Proving the ground-state spin of a dimer of face-sharing t₂g ions with seven electrons as the hopping varies

The cluster has six orbitals and seven electrons, with model parameters in eV:
- ion A: orbitals a, e and e′ at ε = 0; U = 4, J = 0.8
- ion B: orbitals a, e and e′ at ε = −1; U = 4, J = 0.8
Each atom has Σ εᵢnᵢ + U Σ nᵢ↑nᵢ↓, plus Kanamori's (U − 5J/2)nᵢnⱼ − 2J Sᵢ·Sⱼ + J(c†ᵢ↑c†ᵢ↓cⱼ↓cⱼ↑ + h.c.) for each pair of its orbitals. The hopping −t Σσ (c†ᵢσ cⱼσ + h.c.) has t = 0.8 for A(a)–B(a); t = −0.2 for A(e)–B(e) and A(e′)–B(e′).

Let H(λ) be this Hamiltonian with every hopping multiplied by λ. E(S) is the finite model's lowest energy with seven electrons and total spin S. Which spin is lowest at each point of 1 ≤ λ ≤ 2?

Lower bounds are rounded down, intervals where the spin is proved are rounded inwards, and those that contain a crossing outwards. Percentages come from the printed intervals.

Values on a grid prove nothing in between, but each E is a minimum of functions linear in λ, and so is concave. It therefore lies above the chord through any two lower bounds, between their points, and below the straight line ⟨H(λ)⟩ of any one trial state, whose slope is that state's hopping energy per unit λ. The lower bounds below come from verified Cholesky factorizations (the numbers of multiplets are 210 for S = 1/2 and six for S = 5/2; 0.1 s in all), and the lines from the lowest state at each point, rounded upwards.

λ | E(1/2) ≥ | line above E(1/2) | E(5/2) ≥ | line above E(5/2) | other spins ≥
1 | 14.0207 | 14.7664 − 0.7456λ | 13.9566 | 14.6351 − 0.6783λ | 14.0476
1.38 | 13.6893 | 15.0604 − 0.9934λ | 13.6880 | 14.6938 − 0.7287λ | 13.7920
1.4 | 13.6693 | 15.0773 − 1.0056λ | 13.6734 | 14.6962 − 0.7305λ | 13.7775
2 | 12.9658 | 15.6143 − 1.3241λ | 13.2236 | 14.7509 − 0.7635λ | 13.1929

The lines above E(1/2) from λ = 1.4 and 2 meet at λ ≈ 1.68603, at a height of 13.3818. The nearest rival chord, under E(5/2), is at 13.4590 there and clears both ends too, so S = 1/2 on that whole interval. Between λ = 1.38 and 1.4, the chord under E(1/2) minus the line 14.6938 − 0.7287λ above E(5/2) goes from 0.001106 to −0.00432, which gives S = 5/2 from 1.38 up to 1.384. Between λ = 1.4 and 1.38, the chord under E(5/2) minus the line 15.0773 − 1.0056λ above E(1/2) goes from 0.00394 to −0.001572, which gives S = 1/2 from 1.4 down to 1.3858. The points were chosen one at a time, each near the middle of a long stretch that was still open. Using every interval's chords and the lines from its two ends, they decide this much:

point added | proved | share of the range left open
1 and 2 | S = 5/2 on (1, 1.16); S = 1/2 on (1.57, 2) | 41%
1.4 | S = 5/2 on (1, 1.371); S = 1/2 on (1.387, 2) | 1.6%
1.38 | S = 5/2 on (1, 1.3844); S = 1/2 on (1.3858, 2) | 0.14%

The sextet and the doublet cross somewhere in 1.3844 ≤ λ ≤ 1.3858. At λ = 1.38 their lines' slopes are −0.7287 and −0.9934, so raising λ favours the doublet.